The transverse-field Ising model on an 8-site fragment of the face-centred cubic lattice, at Γ = 1

With Pauli matrices on 8 sites, H = C − Γ Σ Xᵢ and C = Σ J ZᵢZⱼ over 11 bonds:
J = −1 on 1–3, 1–5, 1–6, 2–3, 3–5, 3–6, 3–8, 4–6, 4–8, 6–7, 6–8
Bound the lowest energy E₀.

Bounds are rounded outwards (lower ones down, upper ones up), and the values g(b) are rounded down before they are summed. Errors come from the printed bounds.

C is least, −11, in 2 configurations, such as all up. So −11 − 8×1 = −19 ≤ E₀ ≤ −11. Give each site half of its bonds' energy, of size at most ½Σ|J|. Xᵢ anticommutes with that, so E₀ ≥ −2×√(1² + 0.5²) − 2×√(1² + 1²) − 2×√(1² + 1.5²) − 2×√(1² + 2.5²) ≥ −14.056.

No off-diagonal element is positive, so E₀ ≥ min Hψ/ψ over configurations, for any ψ > 0 (Barta). Take ψ = r^(C/2) with r = 0.663. If flipping site i raises C by 2bᵢ, then Hψ/ψ = Σ g(bᵢ) with g(b) = −b/2 − 0.663ᵇ, which is at least −2.629 at b = 5, −1.792 at 3, −1.44 at 2, −1.163 at 1, −1 at 0, −1.009 at −1, −1.275 at −2, −1.932 at −3, −5.307 at −5. The worst configuration at each value of C:
C | configurations | down spins of the worst | Hψ/ψ
−11 | 2 | {} | 2g(5) + 2g(3) + 2g(2) + 2g(1) ≥ −14.048
−9 | 4 | {2} | g(5) + 3g(3) + 2g(2) + g(1) + g(−1) ≥ −13.057
−7 | 6 | {4} | g(5) + 2g(3) + g(2) + 3g(1) + g(−2) ≥ −12.417
−5 | 18 | {1} | 3g(3) + g(2) + 2g(1) + g(0) + g(−3) ≥ −12.074
−3 | 34 | {1,2} | 2g(3) + g(2) + 2g(1) + g(0) + g(−1) + g(−3) ≥ −11.291
−1 | 50 | {3} | g(3) + g(2) + 3g(1) + g(0) + g(−1) + g(−5) ≥ −14.037
1 | 66 | {2,6} | g(2) + 3g(1) + g(0) + 2g(−1) + g(−5) ≥ −13.254
3 | 54 | {3,4} | 3g(1) + g(0) + 2g(−1) + g(−2) + g(−5) ≥ −13.089
5 | 20 | {2,5,6} | g(1) + g(0) + 4g(−1) + g(−2) + g(−5) ≥ −12.781
7 | 2 | {1,3,4,7} | 4g(−1) + 2g(−2) + 2g(−3) ≥ −10.45
So Barta's bound is E₀ ≥ −14.048.

The eigenvector certifies −12.88722 ≤ E₀ ≤ −12.88721. It has mean X ≈ 0.45, and weight ≈ 0.58 on the 2 minima of C. Optimized Barta and Rayleigh bounds, with sizes counted after symmetry, and errors from that upper end relative to the 1.88721 that it gains below −11:
  log ψ ∝ C (1 parameter): −14.043 (61%) and −12.674 (11%)
  a weight per bond (6 parameters): −13.482 (32%) and −12.715 (9.1%)
  + ZᵢZⱼ at distance 2 (13 parameters): −13.118 (12%) and −12.830 (3.0%)
  + all ZᵢZⱼ (16 parameters): −13.075 (10%) and −12.836 (2.7%)
  + any function of each bᵢ (20 parameters): −12.928 (2.2%) and −12.8824 (0.25%)
Minimizing ⟨H⟩ subject only to ⟨O†O⟩ ≥ 0 needs no enumeration. It gives −13.100 (11%; 52 moments) with O spanned by 1 and single Paulis, −13.100 (11%; 99 moments) with bond ZZ too and −12.898 (0.57%; 469 moments, 0.2 s) with all bond strings.

The two simple lower bounds at other fields, each retuned:
Γ | anticommutation ≥ | r | Barta ≥ | E₀ ≤
0.25 | −11.25 | 0.49 | −11.44 | −11.12
3 | −26.93 | 0.839 | −26.30 | −25.16
10 | −80.97 | 0.9498 | −80.64 | −80.29